Rabi model: bounds on ⟨a†a⟩

A doublet (σz = ±1, σ₊ = σ₋† = |↑⟩⟨↓|) couples to an untruncated oscillator a. In units of a's quantum,
H = a†a + 2.5σz + 0.4(a + a†)(σ₊ + σ₋).
Enclose ⟨a†a⟩ in the lowest of the states that H connects to |0,↑⟩ (no quanta).

Bounds are rounded outwards (lower ones down, upper ones up), and pivots are rounded down. Widths come from the printed numbers.

aσ₋ annihilates |0,↑⟩, and a†σ₋ and a†σ₊ alternately generate |0,↑⟩, |1,↓⟩, |2,↑⟩, |3,↓⟩, |4,↑⟩, …. In this chain d(n) = ⟨n|H|n⟩ and β(n) = ⟨n−1|H|n⟩², counting sites from 0.
|2j,↑⟩: d(2j) = 2j + 2.5, β(2j) = 0.16(2j).
|2j+1,↓⟩: d(2j+1) = (2j+1) − 2.5 = 2j − 1.5, β(2j+1) = 0.16(2j+1).
Thus d = 2.5, −1.5, 4.5, 0.5, 6.5, 2.5, 8.5, 4.5, … and β = 0, 0.16, 0.32, 0.48, 0.64, 0.8, 0.96, 1.12, ….

The lowest state is a trial state for H + εa†a, whose lowest level therefore obeys E(ε) ≤ E(0) + ε⟨a†a⟩. So E(0) is needed from above, and E(±ε) from below. The state ψ = (10, −100, 10, −3) has Σψ² = 10209 and Σdψ² = 250 − 15000 + 450 + 4.5 = −14295.5, and the links subtract 2(1000√0.16 + 1000√0.32 + 30√0.48) ≥ 1972.9, so ⟨H⟩ ≤ (−14295.5 − 1972.9)/10209 ≤ −1.5935. Its own value of a†a, (10000 + 200 + 27)/10209 ≈ 1.00, is no bound.

For ε = 0.05, d(2j) = 2.1j + 2.5 and d(2j+1) = 2.1j − 1.45. For any weight q > 0, a link can lower the energy by at most qψ(n)² + (β/q)ψ(n−1)², by a completed square. So H ≥ diag R, with R(n) = d(n) − q(n) − β(n+1)/q(n+1) and q(0) = 0. The weights q(2j) = 0.8(2j) and q(2j+1) = 0.625(2j+1) give
R(2j) = 2.1j + 2.5 − 0.8(2j) − 0.256 = 0.5j + 2.244,
R(2j+1) = 2.1j − 1.45 − 0.625(2j+1) − 0.2 = 0.85j − 2.275.
Beyond site 3, R(n) ≥ R(5) = −0.575 ≥ x = −1.5439, so there the pivots of H − x, eliminated inwards by p(n) = d(n) − x − β(n+1)/p(n+1), are at least q(n). From q(4) = 3.2, rounding down:
p(3): 2.1939 − 0.64/3.2 → 1.9939
p(2): 6.1439 − 0.48/1.9939 → 5.9031
p(1): 0.0939 − 0.32/5.9031 → 0.0396
p(0): 4.0439 − 0.16/0.0396 → 0.0034
All are positive, so E(0.05) ≥ −1.5439.

For ε = −0.05, d(2j) = 1.9j + 2.5 and d(2j+1) = 1.9j − 1.55. The same q gives R(2j) = 0.3j + 2.244 and R(2j+1) = 0.65j − 2.375. Beyond site 3, R(n) ≥ R(5) = −1.075 ≥ x = −1.6441, and from q(4) = 3.2:
p(3): 1.9941 − 0.64/3.2 → 1.7941
p(2): 6.0441 − 0.48/1.7941 → 5.7765
p(1): 0.0941 − 0.32/5.7765 → 0.0387
p(0): 4.1441 − 0.16/0.0387 → 0.0097
So E(−0.05) ≥ −1.6441.

Hence ⟨a†a⟩ ≥ (−1.5439 + 1.5935)/0.05 = 0.992 and ⟨a†a⟩ ≤ (−1.5935 + 1.6441)/0.05 = 1.012. With more digits in the energies, and ⟨a†a⟩ ≈ 1.00 as the scale:
last site kept | ε | lower | upper | width/⟨a†a⟩
1 | ±0.1 | −1.00 | 3.36 | 4.4
1 | ±0.01 | −18.9 | 20.9 | 40
1 | ±0.001 | −198 | 200 | 398
3 | ±0.1 | 0.9993 | 1.0054 | 0.0061
3 | ±0.01 | 0.980 | 1.025 | 0.045
3 | ±0.001 | 0.78 | 1.23 | 0.45
7 | ±0.1 | 1.0013 | 1.0028 | 0.0015
7 | ±0.01 | 1.00192 | 1.00207 | 1.5e-4
7 | ±0.001 | 1.001988 | 1.002003 | 1.5e-5

The curvature −E″(0) ≈ 0.014 adds about 0.014|ε| to the width at small ε, while errors in the energies are divided by |ε|. From the row with last site 7 and ε = ±0.001, 1.001988 ≤ ⟨a†a⟩ ≤ 1.002003.